Counting the levels of NLi⁹⁺ under −2 at R = 6

An electron in ℝ³ has H = −½Δ − 7/r_A − 3/r_B in atomic units, with A and B fixed 6 apart. How many states, not counting spin, lie below E = −2?

Intervals for energies are rounded outwards (lower ends down, upper ends up). The percentage comes from the printed numbers.

The united atom, of charge 10, has n < 5 there, or 1 + 4 + 9 + 16 = 30 states. The classical phase space holds 26.4. None of this is a proof.

With ξ = (r_A+r_B)/6, η = (r_B−r_A)/6 and axial angular momentum ±m, 2r_Ar_B(H + 2) splits into
X = −∂(ξ²−1)∂ + m²/(ξ²−1) + 36(ξ²−1) − 60ξ and Y = −∂(1−η²)∂ + m²/(1−η²) + 36(1−η²) − 24η.
Its positive prefactor keeps the number of negative directions, so each pair of eigenvalues with αᵢ + βⱼ < 0 is one level under −2, whose united-atom name has l = j+m and n = i+l+1. On Laguerre and Legendre series X and Y are diagonal plus squares. Dropping all squares gives αᵢ ≥ 12(2i+m+1) − m²/4 − 80 and βⱼ ≥ l(l+1) − 24. Keeping the squares among the first N and L coefficients raises these floors, and setting the other coefficients to zero gives ceilings. That brackets the number of levels at each m:
N | L | m=0 | m=1 | m=2 | m=3 | m≥4 | states | time
0 | 0 | 0–29 | 0–22 | 0–14 | 0–8 | 0–5 | 0–127 | 1 ms
2 | 3 | 5–26 | 4–15 | 1–8 | 0–4 | 0–1 | 15–82 | 10 ms
3 | 5 | 9–20 | 4–11 | 1–4 | 0–1 | 0 | 19–52 | 10 ms
4 | 7 | 9–16 | 5–6 | 2 | 1 | 0 | 25–34 | 10 ms
5 | 9 | 11 | 6 | 2 | 1 | 0 | 29 | 20 ms

Here are the eigenvalues, each certified to a unit in its last place, and the last β with which each α has a negative sum. All of them grow with m, so the first empty m ends the list.
m = 0: α = −52.9, −34.7, −11.8, 14.8, …; β = −11.0, 13.0, 32.0, 32.7, 43.3, 50.9, 62.3, …. −52.9 pairs up to 50.9 (1sσ to 6hσ); −34.7 pairs up to 32.7 (2sσ to 5fσ); −11.8 pairs up to −11.0 (3sσ).
m = 1: α = −45.2, −24.3, 0.6, …; β = 2.0, 24.0, 38.8, 41.9, 51.6, …. −45.2 pairs up to 41.9 (2pπ to 5gπ); −24.3 pairs up to 24.0 (3pπ, 4dπ).
m = 2: α = −37.1, −13.8, …; β = 15.2, 34.9, 46.0, …. −37.1 pairs up to 34.9 (3dδ, 4fδ).
m = 3: α = −28.65, −3.35, …; β = 28.46, 45.69, …. −28.65 pairs up to 28.46 (4fφ).
m = 4: α = −20.0, …; β = 42.0, …. No sum is negative.
That makes exactly 11 + 2×(6 + 2 + 1) = 29 states.

Compared with the united atom, 5fσ, 5gσ, 5gπ and 6hσ have sunk below −2 while 4sσ, 4pσ, 4pπ and 4dδ have risen above −2. The last level in is 4fφ, in [−2.0070, −2.0069], and the first out is 4pσ, in [−1.9562, −1.9561]. Phase space was 9.0% too low.

At R = 3, X's last terms become 9(ξ²−1) − 30ξ, and Y's 9(1−η²) − 12η.
m = 0: α = −30.5, −22.8, −11.2, 3.6, 20.9, …; β = −5.1, 7.1, 13.5, 17.8, 25.4, 35.1, …. −30.5 pairs up to 25.4 (1sσ to 5gσ); −22.8 pairs up to 17.8 (2sσ to 5fσ); −11.2 pairs up to 7.1 (3sσ, 4pσ); 3.6 pairs up to −5.1 (4sσ).
m = 1: α = −28.66, −18.14, −4.68, 11.48, …; β = 2.00, 12.19, 18.24, 25.52, 35.21, …. −28.66 pairs up to 25.52 (2pπ to 5gπ); −18.14 pairs up to 12.19 (3pπ, 4dπ); −4.68 pairs up to 2.00 (4pπ).
m = 2: α = −26.14, −13.49, 1.63, …; β = 9.39, 18.32, 25.93, 35.51, …. −26.14 pairs up to 25.93 (3dδ to 5gδ); −13.49 pairs up to 9.39 (4dδ).
m = 3: α = −23.2, −8.8, …; β = 17.4, 26.4, …. −23.2 pairs up to 17.4 (4fφ).
m = 4: α = −20.0, …; β = 26.5, …. No sum is negative.
That makes exactly 12 + 2×(7 + 4 + 1) = 36 states. From R = 6, the list gains 4dδ, 4pπ, 4pσ, 4sσ and 5gδ but loses 6hσ.

At R = 12, X's last terms become 144(ξ²−1) − 120ξ, and Y's 144(1−η²) − 48η.
m = 0: α = −100.4, −58.4, −11.9, 38.4, …; β = −23.0, 25.0, 68.8, 68.8, 107.3, …. −100.4 pairs up to 68.8 (1sσ to 4fσ); −58.4 pairs up to 25.0 (2sσ, 3pσ); −11.9 pairs up to −23.0 (3sσ).
m = 1: α = −80.5, −36.2, 12.3, …; β = 2.0, 48.0, 89.3, …. −80.5 pairs up to 48.0 (2pπ, 3dπ); −36.2 pairs up to 2.0 (3pπ).
m = 2: α = −60.5, −14.0, …; β = 27.1, 70.9, …. −60.5 pairs up to 27.1 (3dδ).
m = 3: α = −40.3, …; β = 52.2, …. No sum is negative.
That makes exactly 7 + 2×(3 + 1) = 15 states. From R = 6, the list loses 4fφ, 4fδ, 4fπ, 4dπ, 4dσ, 5gπ, 5gσ, 5fσ and 6hσ.